A moment hierarchy for spins 3/2 on a polyhedron of 20 triangles, 3 quadrilaterals and 6 hexagons

All 27 sites have spin s = 3/2. H = Σ J Sᵢ·Sⱼ over 54 bonds:
J = 1 on the path 1–2–…–27, 1–3, 1–19, 1–20, 2–17, 2–18, 3–5, 4–6, 4–14, 5–7, 6–14, 7–9, 8–20, 8–21, 9–11, 10–21, 10–22, 11–13, 12–16, 12–24, 13–15, 15–17, 16–24, 18–27, 19–27, 22–26, 23–25, 23–26, 25–27
It has 1.8×10¹⁶ states and 12 site symmetries. Enclose its ground-state energy E₀.

Bounds are rounded outwards (lower ones down, upper ones up). Gaps and percentages come from the printed bounds.

Luttinger–Tisza. The matrix J has det(x − J) = x³(x + 2)⁹(x − 4)(x² − 2x − 2)(x² − x − 1)²(x² − 4x + 2)(x³ − 3x² − 3x + 8)². Its lowest eigenvalue is −2 (9-fold), so J + μ ⪰ 0 for μ = 2. Then H + ½Σ μSᵢ² is a sum of squares, and E₀ ≥ −½Σ μ s(s+1) = −½(27×2×3.75) ≥ −101.250. With s² instead, unentangled states have ⟨H⟩ ≥ −60.750.

Or split H into solvable pieces and their symmetry images, and add up the minima. S(A) sums the spins on the sites A:
  0.5 S(1,2,3)² ≥ 0.5×(1/2)×(3/2) = 0.375; likewise S(7,8,9)², S(10,21,22)², S(12,16,24)², S(13,14,15)² and S(18,19,27)²
  0.5 S(1,19,20)² ≥ 0.5×(1/2)×(3/2) = 0.375; likewise S(2,17,18)², S(8,20,21)², S(9,10,11)², S(11,12,13)² and S(15,16,17)²
  0.5 S(3,4,5)² ≥ 0.5×(1/2)×(3/2) = 0.375; likewise S(4,6,14)², S(5,6,7)², S(22,23,26)², S(23,24,25)² and S(25,26,27)²
Subtract the squares' s(s+1) terms, 27×3.75 = 101.25. So E₀ ≥ 6×0.375 + 6×0.375 + 6×0.375 − 101.25 = −94.5. Luttinger–Tisza's optimum would make 0.5 S(1,2,3)² ≈ 0.00, below its minimum.

Matrix-product states of spin 1/2 keeping 10, 30, 100 and 300 multiplets (95 s) certify E₀ ≤ −72.610, −74.605, −75.812 and −76.887. From below, minimize ⟨H⟩ over moments that obey ⟨O†O⟩ ≥ 0 for O in a growing span of operators, and two commutator conditions that any ground state meets. Quadratics are Sᵢ·Sⱼ, Sᵢ×Sⱼ and the symmetric traceless tensors SᵢᵃSⱼᵇ (also with i = j). Gaps are relative to the best trial energy, −76.887:
  the identity and the 27 spins, which is Luttinger–Tisza with the best μ (39 moments, <0.1 s): E₀ ≥ −101.250, gap 32%
  + quadratics on the 54 bonds (563 moments, 0.5 s): E₀ ≥ −84.393, gap 9.8%
  + quadratics on 144 pairs within distance 2 (2482 moments, 10 s): E₀ ≥ −83.897, gap 9.1%
  + ⟨[H, Sᵢ·Sⱼ×Sₖ]⟩ = 0 on connected sites (2482 moments, 9 s): no gain at this precision
  + ⟨[O†, [H, O]]⟩ ≥ 0 on bonds (2482 moments, 9 s): E₀ ≥ −82.850, gap 7.8%
So −3.0686 ≤ E₀/27 ≤ −2.8476. Entanglement gains at least −60.75 + 76.887 = 16.137, and the enclosure's width, 5.963, is 37% of that.

The quadratics gain 17.353 in reaching −83.897. That bound falls to −85.438 (9% of the gain lost) without Sᵢ·Sⱼ, falls to −98.882 (86% of the gain lost) without Sᵢ×Sⱼ and barely changes without the tensors.

Uncertified mean ⟨Sᵢ·Sⱼ⟩ in the last relaxation (trial state in brackets), for 96 of the 351 pairs:
  distance 1: −1.70 (−1.62) on 6 pairs like 1–2, −1.43 (−1.29) on 12 pairs like 1–3, −1.65 (−1.48) on 6 pairs like 1–19, −1.49 (−1.39) on 12 pairs like 1–20, −1.71 (−1.53) on 12 pairs like 3–4, −1.19 (−1.29) on 6 pairs like 4–5
  distance 2: 0.51 (−0.46) on 12 pairs like 1–4
  distance 3: −0.78 (−0.72) on 12 pairs like 1–6
  distance 4: 0.43 (0.33) on 12 pairs like 1–11
  distance 5: −0.56 (−0.46) on 6 pairs like 3–23
The pieces' gap of 23% arises as the trial state's unrounded correlations give 0.5 S(1,2,3)² ≈ 1.4 against 0.375, 0.5 S(1,19,20)² ≈ 1.37 against 0.375 and 0.5 S(3,4,5)² ≈ 1.28 against 0.375.

With ⟨H⟩ at most the trial energy, quadratics and commutators certify that in any ground state ⟨Sᵢ·Sⱼ⟩, averaged over the 6 pairs like 4–5, is in [−1.76, 1.38], which leaves its sign open. Likewise S(S+1) ≤ 66.9, so the total spin is at most 15/2.